Umbrella motion of 4-chloroaniline

Let x measure the pyramidal distortion at N in 4-chloroaniline (SMILES Nc1ccc(Cl)cc1), as mass-weighted distance from planarity along a relaxed path, in units of 0.62 √u Å. In cm⁻¹, on the whole line,

H = −43.9 d²/dx² + V, V = −1345.7x² + 896.4x⁴.

V was fitted to MP2/def2-TZVP energies for |x| ≤ 1.0 (rms error 4 cm⁻¹); the rounded numbers define H. Bound the lowest even and odd levels, E₀ and E₁, and their difference δ. All claims are about this model, not about experiment.

Bounds, including derived ones and any figure marked "at most", are rounded outwards (lower ones down, upper ones up). Widths, ratios and the percentage come from the printed numbers.

V has minima of −505.1 at x = ±0.866, with harmonic quantum 687.5. A tangent to V as a function of x² is an oscillator that lies under it:

V ≈ −519.1 + 18.6208x² + 896.4(x² − 0.761)².

Dropping the last term gives E₀ ≥ −491, from −519.1 + √(43.9·18.6208). That falls short of the best upper bound below by 95% of the zero-point energy, 282.4. The tangent at x² = 0.83 gives E₁ ≥ −381, from −617.5 + 3√(43.9·142.324).

Bazley and Fox keep part of what was dropped: R² ≥ RPR for any projector P. For that take

V = −7027.776 + 3674.14x² + 896.4(x² − 2.8)².

Its oscillator has states |n⟩ at −7027.776 + 401.615(2n + 1), and R = x² − 2.8 has ⟨n|R|n⟩ = 0.05465(2n + 1) − 2.8 and ⟨n + 2|R|n⟩ = 0.05465√((n + 1)(n + 2)). The rest of V is 896.4R². With P on the first N states of a given parity, only finitely many levels move. For N = 1, R|0⟩ = −2.745|0⟩ + 0.07729|2⟩, so the even block is

[129.9, −190.2; −190.2, −5014.3],

with lowest eigenvalue at least −5022; the first unmoved even level is −3413. The smaller of the two bounds E₀, and is still below the tangent bound. Upper ends in the table are Ritz values in the same N + 1 states.

N | E₀ | E₁ | δ | width/final δ | time
1 | [−5022, −36] | [−4223, 65] | [−4187, 5087] | 180 | 7 ms
2 | [−3426, −141] | [−2634, −97] | [−2493, 3329] | 120 | 7 ms
4 | [−373, −220] | [−175.6, −171.4] | [44, 202] | 3.1 | 10 ms
6 | [−222.95, −222.73] | [−172.38, −172.26] | [50.35, 50.69] | 0.0067 | 9 ms
8 | [−222.73988, −222.73953] | [−172.27338, −172.27282] | [50.46615, 50.46706] | 1.8×10⁻⁵ | 10 ms
10 | [−222.7395460, −222.7395447] | [−172.2728572, −172.2728539] | [50.466687, 50.466693] | 1.2×10⁻⁷ | 10 ms

The two brackets separate at N = 4. At N = 4 the lower bound on E₀ is off by at most 160 and the upper one by at most 2.8. The last row also gives E₂ in [216.28757, 216.28759] and E₃ in [529.06701, 529.06704]. Since E₀ < V(0) = 0, the ground state of 4-chloroaniline dips at planarity; the higher eigenvalues of the last row's matrices show that exactly 2 levels lie below the barrier. E₃ − E₂ is 6.2 times δ. The semiclassical estimate 687.5·exp(−1.078)/√(eπ) = 80.1, with the barrier integral at the harmonic level, is 1.59 times δ.

With the same V and other masses, and R chosen afresh for each:

change | kinetic coefficient | N | E₀ | δ | lower end/50.466687
D for H on N | 24.7 | 10 | [−273.976, −273.975] | [13.520, 13.521] | 0.268
T for H on N | 17.8 | 10 | [−302.717, −302.716] | [5.1898, 5.1899] | 0.103

Gaps and ratios use the printed bounds unless stated. Intermediate decimals and uncertified values are each rounded from full precision. The final bounds are the row N = 10, and the worked block is the row N = 1.